A strict-correlation bound on the ground state of three electrons hopping on 6 sites of a simple cubic lattice

A finite lattice model has three spin-½ electrons, at most two per site. The sites are A (0,0,0), B (0,1,0), C (1,1,0), D (0,2,0), E (0,0,1), F (0,1,1). The Coulomb pair energy 60/r is rounded to w = 60, 42, 35, 30, 27 at squared distances r² = 1, 2, 3, 4, 5. A pair on one site has w = 120. An attraction −w to C (−120 on the site itself) gives the rounded site energies v = A −42, B −60, C −120, D −42, E −35, F −42. With n_i counting the particles on site i, the Hamiltonian is Ĥ = T + Σ v_i n_i + W, where W is the total repulsion and T hops with amplitude −t = −5 along the bonds AB, AE, BC, BD, BF, EF. E₀ is its lowest eigenvalue.

Bounds are rounded outwards (lower ones down, upper ones up). Gaps come from the printed numbers.

The pair energies are
    A   B   C   D   E   F
A 120  60  42  30  60  42
B     120  60  60  42  60
C         120  42  35  42
D             120  27  42
E                 120  60
F                     120

Upper bounds. Without hopping, the best configuration (list of occupied sites) is CDE, with repulsion 42 + 35 + 27 = 104 and site energy −197, so E₀ ≤ −93. A trial vector from diagonalizing 90 states of least |S_z| gives E₀ ≤ −100.03, with ⟨n⟩ = A 0.26, B 0.12, C 1.05, D 0.83, E 0.68, F 0.06. Gaps are relative to the 7.03 that hopping gains.

Lower bounds. For any potential u, Ĥ = (T + Σ (v_i + u_i) n_i) + (W − Σ u_i n_i). The first part describes free fermions, and is at least the sum of its lowest filled levels, which are rounded down here. The second is classical, and is at least its minimum over the 50 configurations.
1. Take u = 0. The filled levels sum to −2·120.43 − 63.30 = −304.16. The classical minimum is 104, at CDE. So E₀ ≥ −200.16 (gap 1424%).
2. Take u = −v, which leaves bare hopping. The filled levels sum to −2·11.45 − 4.38 = −27.28. The classical minimum is 104 − 197 = −93, at CDE. So E₀ ≥ −120.28 (gap 288%).
3. Take the mean field of the trial occupations, Σ_{j≠i} w_ij ⟨n_j⟩ + 60⟨n_i⟩, rounded and shifted: u = (11, 44, 18, 6, 0, 17). The filled levels sum to −2·102.30 − 40.47 = −245.07. The classical minimum is 137 − 62 = 75, at BCE. So E₀ ≥ −170.07 (gap 996%).
4. Maximize over u, which is Kohn–Sham theory with the strictly correlated functional, and round: u = (10, 36, 80, 3, 0, 15). The filled levels sum to −2·43.46 − 40.02 = −126.94. The classical minimum is 114 − 93 = 21, at ACD (tied with ACF, BCE and CDE). So E₀ ≥ −105.94 (gap 84%).

Before u is rounded, mixtures of the free ground states and of the classical minima share one density, A 0.37, B 0.35, C 1.00, D 0.49, E 0.63, F 0.17 (uncertified; rounding makes them total 3.01). The determinant of the filled levels is itself a trial state, with energy at most −74.1, which is worse than not hopping at all. The gap of 5.91 has two sources: the trial vector lies 4.31 above step 4's sum of levels and 1.60 above its classical minimum. Eight of the vector's likeliest configurations are
configuration | repulsion W | Σu | W − Σu above its minimum | probability
CDE | 42 + 35 + 27 = 104 | 83 | 0 | 0.543
ACD | 42 + 30 + 42 = 114 | 93 | 0 | 0.235
BCE | 60 + 42 + 35 = 137 | 116 | 0 | 0.090
CDF | 42 + 42 + 42 = 126 | 98 | 7 | 0.044
CCE | 120 + 35 + 35 = 190 | 160 | 9 | 0.037
ABC | 60 + 42 + 60 = 162 | 126 | 15 | 0.015
BCD | 60 + 60 + 42 = 162 | 119 | 22 | 0.0079
ACC | 42 + 42 + 120 = 204 | 170 | 13 | 0.0076

Changing the hopping, with u optimized anew and each gap relative to that hopping's gain:
t | E₀ ≥, with u = 0 | E₀ ≥, best u | E₀ ≤ | gap
1 | −196.2 | −93.667 | −93.442 | 51%
3 | −197.6 | −98.32 | −96.02 | 76%
5 | −200.2 | −105.94 | −100.03 | 84%
10 | −209.8 | −129.12 | −115.22 | 63%
30 | −272.6 | −227.28 | −200.46 | 25%
100 | −616.9 | −582.96 | −553.07 | 6.5%